Ground-state bootstrap of a Fermi–Pasta–Ulam–Tsingou chain with fixed ends

On the whole of ℝ⁴, with ħ = 1, H = ½(p_x² + p_y² + p_z² + p_w²) + V and
  V = −[x² + (y − x)² + (z − y)² + (w − z)² + w²] + 0.5[x³ + (y − x)³ + (z − y)³ + (w − z)³ − w³] + [x⁴ + (y − x)⁴ + (z − y)⁴ + (w − z)⁴ + w⁴].
Bound the ground energy E₀ on both sides.

Bounds, including derived ones, are rounded outwards (lower ones down, upper ones up). Widths, growth factors and percentages come from the printed numbers.

Expanded, V = 2x⁴ − 4x³y + 6x²y² − 4xy³ + 2y⁴ − 4y³z + 6y²z² − 4yz³ + 2z⁴ − 4z³w + 6z²w² − 4zw³ + 2w⁴ + 1.5x²y − 1.5xy² + 1.5y²z − 1.5yz² + 1.5z²w − 1.5zw² − 2x² + 2xy − 2y² + 2yz − 2z² + 2zw − 2w². The ground state is invariant under (x, y, z, w) → (−w, −z, −y, −x). The partial derivatives of V are
  V_x = 8x³ − 12x²y + 12xy² − 4y³ + 3xy − 1.5y² − 4x + 2y
  V_y = −4x³ + 12x²y − 12xy² + 8y³ − 12y²z + 12yz² − 4z³ + 1.5x² − 3xy + 3yz − 1.5z² + 2x − 4y + 2z
  V_z = −4y³ + 12y²z − 12yz² + 8z³ − 12z²w + 12zw² − 4w³ + 1.5y² − 3yz + 3zw − 1.5w² + 2y − 4z + 2w
  V_w = −4z³ + 12z²w − 12zw² + 8w³ + 1.5z² − 3zw + 2z − 4w
Stationarity, ⟨[H, O]⟩ = 0, gives
  O = xp_x: ⟨p_x²⟩ = 8⟨x⁴⟩ − 12⟨x³y⟩ + 12⟨x²y²⟩ − 4⟨xy³⟩ + 3⟨x²y⟩ − 1.5⟨xy²⟩ − 4⟨x²⟩ + 2⟨xy⟩
  O = yp_y: ⟨p_y²⟩ = −4⟨x³y⟩ + 12⟨x²y²⟩ − 12⟨xy³⟩ + 8⟨y⁴⟩ − 12⟨y³z⟩ + 12⟨y²z²⟩ − 4⟨yz³⟩ + 1.5⟨x²y⟩ − 3⟨xy²⟩ + 3⟨y²z⟩ − 1.5⟨yz²⟩ + 2⟨xy⟩ − 4⟨y²⟩ + 2⟨yz⟩
  O = p_x: 8⟨x³⟩ − 12⟨x²y⟩ + 12⟨xy²⟩ − 4⟨y³⟩ + 3⟨xy⟩ − 1.5⟨y²⟩ − 4⟨x⟩ + 2⟨y⟩ = 0
  O = p_y: −4⟨x³⟩ + 12⟨x²y⟩ − 12⟨xy²⟩ + 8⟨y³⟩ − 12⟨y²z⟩ + 12⟨yz²⟩ − 4⟨z³⟩ + 1.5⟨x²⟩ − 3⟨xy⟩ + 3⟨yz⟩ − 1.5⟨z²⟩ + 2⟨x⟩ − 4⟨y⟩ + 2⟨z⟩ = 0
  O = xp_y − yp_x: −4⟨x⁴⟩ + 4⟨x³y⟩ − 4⟨xy³⟩ − 12⟨xy²z⟩ + 12⟨xyz²⟩ − 4⟨xz³⟩ + 4⟨y⁴⟩ + 1.5⟨x³⟩ − 3⟨x²y⟩ − 3⟨xy²⟩ + 3⟨xyz⟩ − 1.5⟨xz²⟩ + 1.5⟨y³⟩ + 2⟨x²⟩ + 2⟨xz⟩ − 2⟨y²⟩ = 0
  O = xp_z − zp_x: −8⟨x³z⟩ + 12⟨x²yz⟩ − 4⟨xy³⟩ − 12⟨xyz²⟩ + 8⟨xz³⟩ − 12⟨xz²w⟩ + 12⟨xzw²⟩ − 4⟨xw³⟩ + 4⟨y³z⟩ + 1.5⟨xy²⟩ − 6⟨xyz⟩ + 3⟨xzw⟩ − 1.5⟨xw²⟩ + 1.5⟨y²z⟩ + 2⟨xy⟩ + 2⟨xw⟩ − 2⟨yz⟩ = 0
So E₀ = ⟨ε⟩, with ε = 6x⁴ − 12x³y + 18x²y² − 12xy³ + 6y⁴ − 12y³z + 18y²z² − 12yz³ + 6z⁴ − 12z³w + 18z²w² − 12zw³ + 6w⁴ + 3.75x²y − 3.75xy² + 3.75y²z − 3.75yz² + 3.75z²w − 3.75zw² − 4x² + 4xy − 4y² + 4yz − 4z² + 4zw − 4w².

Every state has ⟨O†O⟩ ≥ 0, and the ground state also has ⟨O†[H, O]⟩ ≥ 0, as O cannot lower its energy. For O = ∂_x + W, with a polynomial W, these are ⟨P⟩ ≥ 0 and ⟨N⟩ ≥ 0, where
  P = xV_x + W² − W_x, N = ½V_xx − 2WV_x + 0.5|∇W|², and likewise in the other variables.

From above:
  O = ∂_x + 3.9x − 0.1y − 0.1z: N₁ = −62.4x⁴ + 95.2x³y + 1.6x³z − 96x²y² − 2.4x²yz + 33.6xy³ + 2.4xy²z − 0.8y⁴ − 0.8y³z − 23.4x²y + 12.3xy² + 0.6xyz − 0.3y³ − 0.3y²z + 43.2x² − 28.4xy − 0.8xz + 6.4y² + 0.4yz + 1.5y + 5.615
  O = ∂_y − 0.1x + 4.6y − 0.1w: N₂ = −0.8x⁴ + 39.2x³y − 0.8x³w − 112.8x²y² + 2.4x²yw + 112xy³ − 2.4xy²z − 2.4xy²w + 2.4xyz² − 0.8xz³ − 73.6y⁴ + 110.4y³z + 1.6y³w − 110.4y²z² − 2.4y²zw + 36.8yz³ + 2.4yz²w − 0.8z³w + 0.3x³ − 14.4x²y + 0.3x²w + 27.6xy² + 0.6xyz − 0.6xyw − 0.3xz² − 27.6y²z + 13.8yz² + 0.6yzw − 0.3z²w + 6.4x² − 31.2xy + 0.4xz + 0.4xw + 48.8y² − 30.4yz − 0.8yw + 6z² + 0.4zw − 1.5x + 1.5z + 8.59
  O = ∂_z − 0.1x + 4.6z − 0.1w: N₃ = −0.8xy³ + 2.4xy²z − 2.4xyz² + 1.6xz³ − 2.4xz²w + 2.4xzw² − 0.8xw³ + 36.8y³z − 0.8y³w − 110.4y²z² + 2.4y²zw + 110.4yz³ − 2.4yz²w − 73.6z⁴ + 112z³w − 112.8z²w² + 39.2zw³ − 0.8w⁴ + 0.3xy² − 0.6xyz + 0.6xzw − 0.3xw² − 13.8y²z + 0.3y²w + 27.6yz² − 0.6yzw − 27.6z²w + 14.4zw² − 0.3w³ + 0.4xy − 0.8xz + 0.4xw + 6y² − 30.4yz + 0.4yw + 48.8z² − 31.2zw + 6.4w² − 1.5y + 1.5w + 8.59
  O = ∂_w − 0.1y − 0.1z + 3.9w: N₄ = −0.8yz³ + 2.4yz²w − 2.4yzw² + 1.6yw³ − 0.8z⁴ + 33.6z³w − 96z²w² + 95.2zw³ − 62.4w⁴ + 0.3yz² − 0.6yzw + 0.3z³ − 12.3z²w + 23.4zw² + 0.4yz − 0.8yw + 6.4z² − 28.4zw + 43.2w² − 1.5z + 5.615
  −ε − 0.11N₁ − 0.093N₂ − 0.093N₃ − 0.11N₄ − 0.02V_x + 0.02V_w = 0.9384x⁴ − 2.1176x³y − 0.176x³z + 0.0744x³w + 3.0504x²y² + 0.264x²yz − 0.2232x²yw − 2.0376xy³ − 0.264xy²z + 0.2232xy²w − 0.0744xz³ + 0.2232xz²w − 0.2232xzw² + 0.0744xw³ + 0.9328y⁴ − 1.6016y³z − 0.0744y³w + 2.5344y²z² − 1.6016yz³ − 0.264yz²w + 0.264yzw² − 0.176yw³ + 0.9328z⁴ − 2.0376z³w + 3.0504z²w² − 2.1176zw³ + 0.9384w⁴ − 0.1879x³ + 0.4032x²y − 0.0279x²w − 0.4377xy² − 0.066xyz + 0.0558xyw + 0.0279xz² − 0.0558xzw + 0.0279xw² + 0.113y³ + 0.1332y²z − 0.0279y²w − 0.1332yz² + 0.066yzw − 0.113z³ + 0.4377z²w − 0.4032zw² + 0.1879w³ − 1.3472x² + 1.9284xy + 0.1252xz − 0.0744xw − 1.7704y² + 1.5664yz + 0.1252yw − 1.7704z² + 1.9284zw − 1.3472w² + 0.2195x − 0.0655y + 0.0655z − 0.2195w − 2.83304
This is −4.5 plus a sum of squares, whose exact Gram matrix has size 15.
Hence E₀ ≤ 4.5.

Give weight 1 to x, y, z and w and weight 2 to each momentum. Both conditions, for all O up to a total weight, and stationarity, for products of two such O, form a semidefinite program in the moments. Its least and greatest ⟨H⟩ bound E₀, and its duals are checked exactly. The width between the bounds is relative to the zero-point energy, E₀ − min V ≈ 3.36.

constraints | free moments | lower | upper | width | seconds
⟨V⟩ with position moments only | 37 | −1.4112 | none | — | 0.03
weight 2, without ⟨O†[H, O]⟩ ≥ 0 | 33 | 0.0002 | none | — | 0.04
weight 2 (19 operators) | 53 | 0.0002 | 3.76 | 1.1 | 0.08
weight 3 (55 operators) | 205 | 1.912 | 2.35 | 0.13 | 4

Trial states give E₀ ≤ 2.42 (Hartree product) and E₀ ≤ 1.955 (20 oscillator states a variable). The bootstrap's upper bound passes the first at weight 3.

With constraints left out at weight 3, each bound's distance from the opposite end of the best interval, [1.912, 1.955], grows by the factor in brackets:

restriction | lower | upper
momenta appear in no product | 1.882 (×1.7) | 3.51 (×3.6)
⟨O†O⟩ only without momenta | −1.75 (×86) | 3.51 (×3.6)
⟨O†[H, O]⟩ ≥ 0 only to weight 2, stationarity kept | 0.0002 (×45) | 3.76 (×4.2)
⟨O†O⟩ only to weight 2 | 0.0002 (×45) | 3.72 (×4.1)
no O of weight 3 acts on y or z | 0.63 (×31) | 3.51 (×3.6)

The same constraints bound other means. The further columns are uncertified.

mean of | certified at weight 3 | a loose optimum at weight 2, without ⟨O†[H, O]⟩ ≥ 0 | Hartree product state
x | [−0.05, 0.13] | 0.018 | 0.10
y | [−0.036, 0.062] | 0.0052 | 0.026
x² | [0.302, 0.401] | 0.59 | 0.26
y² | [0.31, 0.47] | 0.70 | 0.21
xy | [0.09, 0.21] | 0.29 | 0.0027
yw | [0.02, 0.15] | 0.19 | −0.0027
x⁴ | [0.27, 0.38] | 0.35 | 0.18
p_x² | [0.93, 1.15] | 0.54 | 1.03

The covariance of x and y is in [0.08, 0.22], so they are correlated. A Gaussian with variances 0.24, 0.2, 0.2 and 0.24, centred at (0.09, 0.03, −0.03, −0.09), gives E₀ ≤ 2.494, above the best upper bound by 16% of the zero-point energy. The harmonic approximation min V + ½Σω, with min V ≈ −1.405 and ω ≈ 1.28, 2.41, 3.37, 3.91, gives 4.08, which is provably too high.